Choosing moments to bound the energy of a nine-site piece of the triangular lattice in the attractive Hubbard model

The sites, with one orbital each, lie on a triangular grid:

 1   2   3   4
   5       6
 7   8       9

The 11 nearest-neighbour bonds are 1–2–3–4, 7–8, 1–5, 2–5, 3–6, 4–6, 5–7, 5–8 and 6–9. The Hamiltonian is H = −t Σ hᵢⱼ + U Σ nᵢ↑nᵢ↓, where hᵢⱼ = Σσ (c†ᵢσ cⱼσ + h.c.) hops along a bond. Here t = 1 and U = −4, so energies are in units of t.

E₀ is the lowest energy of this finite lattice model with nine electrons. Which of 10 families of constraints raise a lower bound on it most cheaply?

Bounds are rounded outwards (lower ones down, upper ones up), and in the table of candidates, shares between 1.5% and 2% are rounded down. Unless stated otherwise, gaps and percentages come from the printed numbers.

The one-electron levels are −2.706, −2.170, −1.056, −0.311, 0.560, 1, 1.350, 1.481 and 1.851, so nine free electrons leave an open shell, with one in the orbital at 0.560, at a total of −11.93. With the interaction, the best determinant found gives E₀ ≤ −21.767, and a Lanczos vector of spin 1/2 over 15,876 determinants gives E₀ ≤ −23.137. Their difference, 1.370, serves as the correlation energy.

A ground state chosen with total Sᶻ = ½ makes the matrix ⟨A†B⟩ positive semidefinite for A, B in any list of operators, and has ⟨A†(Σnᵢ − 9)⟩ = ⟨A†(Sᶻ − ½)⟩ = 0, so the least ⟨H⟩ under these conditions is a lower bound. The first list has 1, cᵢσ, nᵢ, nᵢ↑nᵢ↓, cᵢ↑cᵢ↓, the spins Sᵢ and their adjoints. Averaging over the symmetry (7↔8) leaves 398 unknown moments, and the bound is −27.926, which up to rounding is the free value plus U for four pairs. No state has the optimal moments found. They make site 7 empty, single and double with probabilities p₀ = 0.592, p₁ = 0.007 and p₂ = 0.401, for which Cauchy–Schwarz limits √(⟨h₅₇⟩² + ⟨h₇₈⟩²) to √(8p₁)(√p₀ + √p₂) = 0.33, yet they have √(0.963² + 1.617²) = 1.88.

At site 2 the equations of motion are
  [c₂↑, H] = −c₁↑ − c₃↑ − c₅↑ − 4n₂↓c₂↑,
  [n₂↓c₂↑, H] = −4n₂↓c₂↑ − (n₂↓c₁↑ − S⁻₂c₁↓ + c†₁↓c₂↑c₂↓) − (n₂↓c₃↑ − S⁻₂c₃↓ + c†₃↓c₂↑c₂↓) − (n₂↓c₅↑ − S⁻₂c₅↓ + c†₅↓c₂↑c₂↓).
They suggest some of these 10 candidates, each taken together with adjoints, spin-rotated images and i ↔ j:
- Hubbard operators: nᵢ↓cᵢ↑ on the 9 sites
- bond hops: c†ᵢσ cⱼσ′ on the 11 bonds
- charge-dressed electrons: nᵢcⱼ↑ on the 11 bonds
- pair-dressed holes: c†ⱼ↓cᵢ↑cᵢ↓ on the 11 bonds
- spin-3/2 operators: S⁺ᵢcⱼ↓ on the 11 bonds
- exchange operators: Sᵢ·Sⱼ on the 11 bonds
- distant pair dressings: c†ₖ↓cᵢ↑cᵢ↓ on the 10 pairs i, k two bonds apart
- distant pairs: cᵢσ cₖσ′ on the 10 pairs i, k two bonds apart
- two-site density matrices: ρ ⪰ 0 on the 11 bonds
- three-site density matrices: ρ ⪰ 0 on the 13 connected triples

Each round tries every candidate left. The table gives the share of the remaining gap that it closes, and in brackets the moments that it adds. Of those that close at least 2% and a third of the round's largest share, the best per added moment is kept. A row ends when its family is kept, and too large means over 3500 moments. Nothing tried in round 6 reaches 2%, so we stop there. Figures for sets whose bounds aren't printed use unrounded values.

candidate | round 1 | round 2 | round 3 | round 4 | round 5 | round 6
Hubbard operators | 80% (172) | 68% (114)
bond hops | 80% (918) | 69% (880) | 26% (880) | 20% (800) | 6% (769)
charge-dressed electrons | 0% (591) | 17% (533) | 35% (737)
pair-dressed holes | 0% (545) | 26% (507) | 28% (741) | 50% (1141)
spin-3/2 operators | 1% (916) | 9% (867) | 13% (1086) | 14% (1518) | too large | too large
exchange operators | 0% (224) | 0% (224) | 0% (224) | 0% (224) | 0% (224) | too large
distant pair dressings | 0% (434) | 1.9% (434) | 10% (602) | 12% (1050) | too large | too large
distant pairs | 0% (316) | 0% (316) | 0% (284) | 0% (284) | 0% (224) | 0% (148)
two-site density matrices | 49% (58)
three-site density matrices | 84% (1852) | 69% (1794) | 56% (1746) | 55% (1497) | too large | too large

round | added | moments | largest block | seconds for the kept set | E₀ ≥ | gap/correlation energy
1 | two-site density matrices | 456 | 23 | 0.2 | −25.583 | 179%
2 | Hubbard operators | 570 | 23 | 0.3 | −23.912 | 57%
3 | charge-dressed electrons | 1307 | 35 | 1.5 | −23.642 | 37%
4 | pair-dressed holes | 2448 | 54 | 7.1 | −23.390 | 18%
5 | bond hops | 3217 | 61 | 14 | −23.376 | 17%

The pair-dressed holes work together with the two-site density matrices: they raise the bound by under 0.001 in round 1, but by 0.637 in round 2. Once the Hubbard operators are in, the gain from bond hops falls from 1.676 to 0.198. Leaving one family out of the final set multiplies its gap by 1.07 (two-site density matrices), 2.0 (Hubbard operators), 1.70 (charge-dressed electrons), 1.69 (pair-dressed holes) and 1.06 (bond hops).

Here are some uncertified moments of the optima found, beside the symmetry-averaged trial state's.

moment | round 1 | round 2 | round 5 | trial state
⟨n₁⟩ | 1.023 | 0.980 | 1.014 | 1.074
⟨n₂⟩ | 1.000 | 1.006 | 1.057 | 1.044
⟨n₃⟩ | 0.999 | 1.018 | 1.038 | 1.026
⟨n₄⟩ | 0.960 | 0.937 | 0.986 | 1.021
⟨n₅⟩ | 0.841 | 0.860 | 0.791 | 0.717
⟨n₁↑n₁↓⟩ | 0.405 | 0.389 | 0.379 | 0.385
⟨n₂↑n₂↓⟩ | 0.402 | 0.365 | 0.371 | 0.341
⟨n₃↑n₃↓⟩ | 0.399 | 0.371 | 0.360 | 0.332
⟨n₄↑n₄↓⟩ | 0.368 | 0.355 | 0.365 | 0.363
⟨n₅↑n₅↓⟩ | 0.314 | 0.267 | 0.241 | 0.200
⟨h₁₂⟩ | 0.920 | 0.936 | 0.879 | 0.914
⟨h₁₅⟩ | 1.101 | 0.963 | 0.952 | 0.965
⟨h₂₃⟩ | 1.218 | 1.008 | 1.037 | 1.037
⟨h₂₅⟩ | 0.855 | 0.738 | 0.694 | 0.687
⟨h₃₄⟩ | 0.934 | 0.905 | 0.861 | 0.894

The mean occupations per one-electron orbital, each rounded on its own, are:

level | round 1 | round 2 | round 5 | trial state
−2.706 | 1.994 | 1.948 | 1.891 | 1.887
−2.170 | 1.984 | 1.928 | 1.868 | 1.866
−1.056 | 1.955 | 1.744 | 1.766 | 1.786
−0.311 | 1.761 | 1.664 | 1.768 | 1.826
0.560 | 0.720 | 0.875 | 0.937 | 0.978
1.000 | 0.519 | 0.317 | 0.248 | 0.181
1.350 | 0.025 | 0.247 | 0.215 | 0.209
1.481 | 0.022 | 0.184 | 0.181 | 0.161
1.851 | 0.020 | 0.094 | 0.126 | 0.106

With the multipliers checked in interval arithmetic, the families kept give −23.376 ≤ E₀ ≤ −23.137. For other values of U, here is the bracket with the first list and Hubbard operators, and the share of it that one more family closes. Families that would need 1800 moments or more in the original model are left out.

U | −8 | −2 | 1 | 2 | 4 | 8 | 16
E₀ ≤ | −37.153 | −17.048 | −9.788 | −7.954 | −5.284 | −2.930 | −1.512
E₀ ≥ | −38.650 | −17.459 | −9.940 | −8.525 | −6.588 | −4.359 | −2.478
bond hops | 15% | 36% | 42% | 46% | 36% | 33% | 31%
charge-dressed electrons | 33% | 53% | 50% | 36% | 23% | 18% | 13%
pair-dressed holes | 32% | 39% | 29% | 22% | 12% | 9% | 6%
spin-3/2 operators | 1% | 3% | 5% | 2% | 1% | 1% | 1%
exchange operators | 0% | 0% | 0% | 0% | 0% | 0% | 0%
distant pair dressings | 9% | 11% | 9% | 4% | 1% | 0.3% | <0.1%
distant pairs | 0% | 0% | 0% | 0% | 0% | 0% | 0%
two-site density matrices | 28% | 22% | 18% | 18% | 12% | 12% | 14%